The Hartree–Fock weight in triplet ozone, from energy moments

Ozone, O₃, lies in the yz plane, with z pointing from O along the bisector of its two equal bonds. It has O–O′ = 1.29 Å and ∠O′OO′ = 130°. Ĥ is the Coulomb Hamiltonian of 14 electrons (10 more are frozen) in 10 orbitals: 4a₁² 5a₁² 1b₁² 3b₂² 1a₂² 4b₂² 6a₁¹ 2b₁¹ of Hartree–Fock (ROHF) in cc-pVDZ, and the 2 virtual combinations closest to the STO-3G space. Its rounded integrals define a finite-basis problem, not the continuum one. Energies are in mEh, with totals counted from E(ROHF) = −224.237 Eh. The spin-averaged Fock levels are 4a₁ −1074 (70% on O′), 5a₁ −790 (52% on O), 1b₁ −782 (52% on O′), 3b₂ −774 (68% on O′), 1a₂ −554 (100% on O′), 4b₂ −525 (100% on O′), 6a₁ −310 (74% on O′), 2b₁ −255 (52% on O), 7a₁ 326 (66% on O′) and 5b₂ 531 (56% on O′). Percentages are uncertified weights of orbitals on sets of like atoms and, below, of vectors in excitations i → a of the ROHF determinant (only the largest are listed).

ψ is the lowest of 1748 ³B₁ states (in C₂v), with energy E₀. Bound w = |⟨Φ|ψ⟩|², for the ROHF determinant Φ, from its Lanczos coefficients a_k (diagonal) and b_k, which encode its energy moments, and a sharp floor under the second level. Bounds are rounded outwards. Widths are taken from the printed bounds; other table entries, intermediate steps and diagnostics use unrounded values.

As exceptions, (V/D)², the share of the variance and the share of the slack come from the printed numbers.

The second ³B₁ level (50% 1a₂ 4b₂ → 6a₁ 2b₁), rounded down, is β = 46. A verified Cholesky factorization of Ĥ − β plus a rank-one term proves that only ψ lies below it (this step needs the whole matrix, and is not timed below). So w is Φ's whole weight below 46. These are the heaviest excitations in ψ, each with the norm V and mean energy D of its part of ĤΦ, and the first-order weight (V/D)² (all uncertified):
excitation | coupling V | energy D | (V/D)² | weight in ψ
1a₂ 4b₂ → 6a₁ 2b₁ | 113 | 348 | 0.11 | 0.050
6a₁ → 7a₁ | 0 | – | 0 | 0.012
1b₁ → 2b₁ | 0 | – | 0 | 0.0093
3b₂ 4b₂ → 6a₁ 7a₁ | 130 | 815 | 0.025 | 0.0083
1b₁ 3b₂ → 2b₁ 5b₂ | 156 | 1398 | 0.012 | 0.0072

Their V² make up 24% of the variance, b₁² = 475.06². With a₁ = 0, Cantelli's inequality gives w ≥ 46²/(46² + 475.06²) ≈ 0.0092. Next, a₂ = 1677.77, so the Ritz values are 838.885 ∓ √(838.885² + 475.06²) = −125.17 and 1802.94. As E₀ is below the first, averaging (Ĥ − 1802.94)² in Φ gives w ≤ (475.06² + 1802.94²)/1928.11² ≈ 0.936 (Gauss). For the other side, the pivots of the Lanczos matrix minus β start from d₁ = −46, with d₂ = 1677.77 − 46 + 475.06²/46 = 6537.9. Closing the chain with a* = β + b₂²/d₂ = 46 + 862.19²/6537.9 = 159.7 makes β an eigenvalue, with the levels −363.6, 46 and 2155 (Gauss–Radau) and the lowest eigenvector (1, −0.7653, 1.2610). No spectrum with these moments has less weight below β (Chebyshev–Markov–Stieltjes), so w ≥ 1/(1 + 0.7653² + 1.2610²) ≈ 0.314.

Repeating this for 10 steps (12 ms to find a_k and b_k), the lowest levels also enclose E₀ (Lehmann, Ritz). The last column uses the uncertified w = 0.8271:
k | a_k | b_k | d_k | a* | E₀ ≥ | E₀ ≤ | w ≥ | w ≤ | width/(1 − w)
1 | 0 | 475 | −46 | −4860 | −4906.2 | 0 | 0.009 | 1 | 5.7
2 | 1678 | 862 | 6538 | 160 | −363.6 | −125.1 | 0.314 | 0.936 | 3.6
3 | 2559 | 1433 | 2399 | 902 | −209.2 | −145.7 | 0.606 | 0.907 | 1.7
4 | 2974 | 1629 | 2072 | 1327 | −178.4 | −153.5 | 0.735 | 0.888 | 0.88
5 | 3276 | 1786 | 1950 | 1682 | −169.3 | −157.5 | 0.787 | 0.874 | 0.50
6 | 3570 | 2054 | 1889 | 2279 | −166.4 | −159.9 | 0.807 | 0.862 | 0.32
7 | 3679 | 1661 | 1400 | 2017 | −165.3 | −161.9 | 0.815 | 0.849 | 0.20
8 | 3538 | 1706 | 1521 | 1959 | −164.8 | −163.1 | 0.820 | 0.839 | 0.11
9 | 3509 | 1534 | 1550 | 1565 | −164.49 | −163.74 | 0.8229 | 0.8325 | 0.056
10 | 3055 | 1272 | 1490 | 1131 | −164.31 | −163.99 | 0.8250 | 0.8296 | 0.027

At k = 3, 73% of the slack is in the lower bound, whose spectrum puts 0.33 at 46. The true second level has 0.039, and the heaviest excited levels have 0.039 at 47 (50% 1a₂ 4b₂ → 6a₁ 2b₁), 0.025 at 124 (38% 6a₁ → 7a₁) and 0.0037 at 655 (21% 3b₂ 4b₂ → 6a₁ 7a₁), uncertified. Lowering β to −59 or −122 would leave w ≥ 0.261 or 0.014. Knowing E₀ = −164.17 would give Eckart's w ≥ 46/210.17 ≈ 0.218, and Gordon's w ≤ 1/(1 + (164.17/475.06)²) ≈ 0.894, and then [0.732, 0.867] at k = 2, [0.797, 0.851] at k = 3 and [0.815, 0.840] at k = 4.

Varying ∠O′OO′, with new orbitals each time:
∠O′OO′ | b₁ | a₂ | b₂ | β | w ≥ (Cantelli) | w at k = 2 | w later | heaviest excitation
90° | 460 | 1618 | 842 | −100 | none | [0.002, 0.935] | [0.4036, 0.4070] at k = 14 | 46% 1a₂ 4b₂ → 6a₁ 2b₁
120° | 474 | 1670 | 859 | 17 | 0.001 | [0.238, 0.935] | [0.8095, 0.8142] at k = 11 | 7.4% 1a₂ 4b₂ → 6a₁ 2b₁
130° | 475 | 1678 | 862 | 46 | 0.009 | [0.314, 0.936] | [0.8250, 0.8296] at k = 10 | 5.0% 1a₂ 4b₂ → 6a₁ 2b₁
140° | 472 | 1680 | 860 | 66 | 0.019 | [0.365, 0.936] | [0.8305, 0.8332] at k = 10 | 3.6% 1a₂ 4b₂ → 6a₁ 2b₁
160° | 456 | 1673 | 833 | −19 | none | [0.137, 0.940] | [0.8232, 0.8264] at k = 13 | 3.4% 6a₁ → 7a₁

So w is higher at 140° than at any other value shown.